Extinction rate of an epidemic with a latent stage

Each site of an infinite chain is empty (0) or holds a particle (exposed, E, or infectious, I). Strings of adjacent sites change as follows:
I → 0 at rate 1
E → I at rate 0.5
I0 → IE and 0I → EI at rate 0.75 each
E0 → 0E and 0E → E0 at rate 1 each
IE → II and EI → II at rate 0.5 each
Bound the gap α above the empty state: the supremum of the rates at which the mean particle number decays exponentially from every finite start.

Bounds are rounded outwards (lower ones down, upper ones up). The percentage width comes from the printed bounds.

Let [w] count the occurrences of a pattern w, with * for any site, and let a prime denote the expected rate of change. Empty sites can be eliminated, as in [E0] = [E] − [EE] − [EI]. Then
[E]′ = −0.5[E] + 1.5[I] − 1.25[EI] − 1.25[IE] − 1.5[II]
[I]′ = 0.5[E] − [I] + 0.5[EI] + 0.5[IE]
[EE]′ = −3[EE] + 2[E*E] + 0.75[E*I] − 0.25[EEI] − 2[EIE] − 0.75[EII] + 0.75[I*E] − 0.25[IEE] − 0.75[IIE]
[EI]′ = 0.75[I] + 0.5[EE] − 3.75[EI] − 0.75[II] + [E*I] + 0.5[EEI] − [EII] + 0.75[I*I] − 0.25[IEI] − 0.75[III]
[IE]′ = 0.75[I] + 0.5[EE] − 3.75[IE] − 0.75[II] + [I*E] + 0.75[I*I] + 0.5[IEE] − 0.25[IEI] − [IIE] − 0.75[III]
[II]′ = [EI] + [IE] − 2[II] + [IEI]

Lower bounds. These equations need not close. It is enough to find a combination F, at least a multiple of the particle number, with F′ ≤ −γF in every finite configuration; then α ≥ γ.
- F = 23[E] + 30[I] has F′ = 3.5[E] + 4.5[I] − 13.75[EI] − 13.75[IE] − 34.5[II]. On the configurations E, I, EE, EI, IE, II, −F′/F is −0.15, −0.15, −0.15, 0.11, 0.11, 0.43. In general −F′ + 0.16F = 0.18[E] + 0.3[I] + 13.75[EI] + 13.75[IE] + 34.5[II] ≥ 0, which does not show decay.
- F = 12[E] + 12[I] − [EE] − 4[EI] − 4[IE] − 6[II] = 10[E] + 6[I] + 2[0E] + 4[0I] + [EE] + 2[I0] has F′ = −[EE] − 2[E*E] − 4.75[E*I] − 1.75[EEI] + 2[EIE] + 4.75[EII] − 4.75[I*E] − 6[I*I] − 1.75[IEE] − 4[IEI] + 4.75[IIE] + 6[III]. On the configurations E, I, EE, EI, IE, II, −F′/F is 0, 0, 0.04, 0, 0, 0. In general −F′ = [EE] + 2[E0E] + 4.75[E0I] + 2[EEE] + 6.5[EEI] + 4.75[I0E] + 6[I0I] + 6.5[IEE] + 10[IEI] ≥ 0, which does not show decay.

Upper bounds. Ending the process once its particles span more than 2 sites only speeds the decay. The shapes E, I, EE, EI, IE, II then have the generator G = [[−0.5,0.5,0,0,0,0], [0,−2.5,0,0.75,0.75,0], [0,0,−3,0.5,0.5,0], [1,0,0,−3.75,0,1], [1,0,0,0,−3.75,1], [0,2,0,0,0,−3.5]]. The vector f = (80, 19, 10, 27, 27, 12) has −Gf = (30.5, 7, 3, 9.25, 9.25, 4) ≤ 0.382f, so α ≤ 0.382. Widths 1, 2, 3, 5, 7 with f optimized give 0.500, 0.379, 0.314, 0.231, 0.177 (the last in 2 s).

An F with F′ ≥ −γF likewise gives α ≤ γ. Linear programs over the patterns up to each length, verified in integers, give:
length | α ≥ | α ≤ | seconds
1 | fails (≈ −0.15) | 1.00 | 0.2
2 | none | 0.399 | 0.2
3 | 0.0355 | 0.248 | 0.3
4 | 0.0512 | 0.185 | 0.7
5 | 0.0598 | 0.150 | 7

So 0.0598 ≤ α ≤ 0.150, a width of 60% of the upper bound. Of the lengths tried, 3 is the first to prove exponential extinction.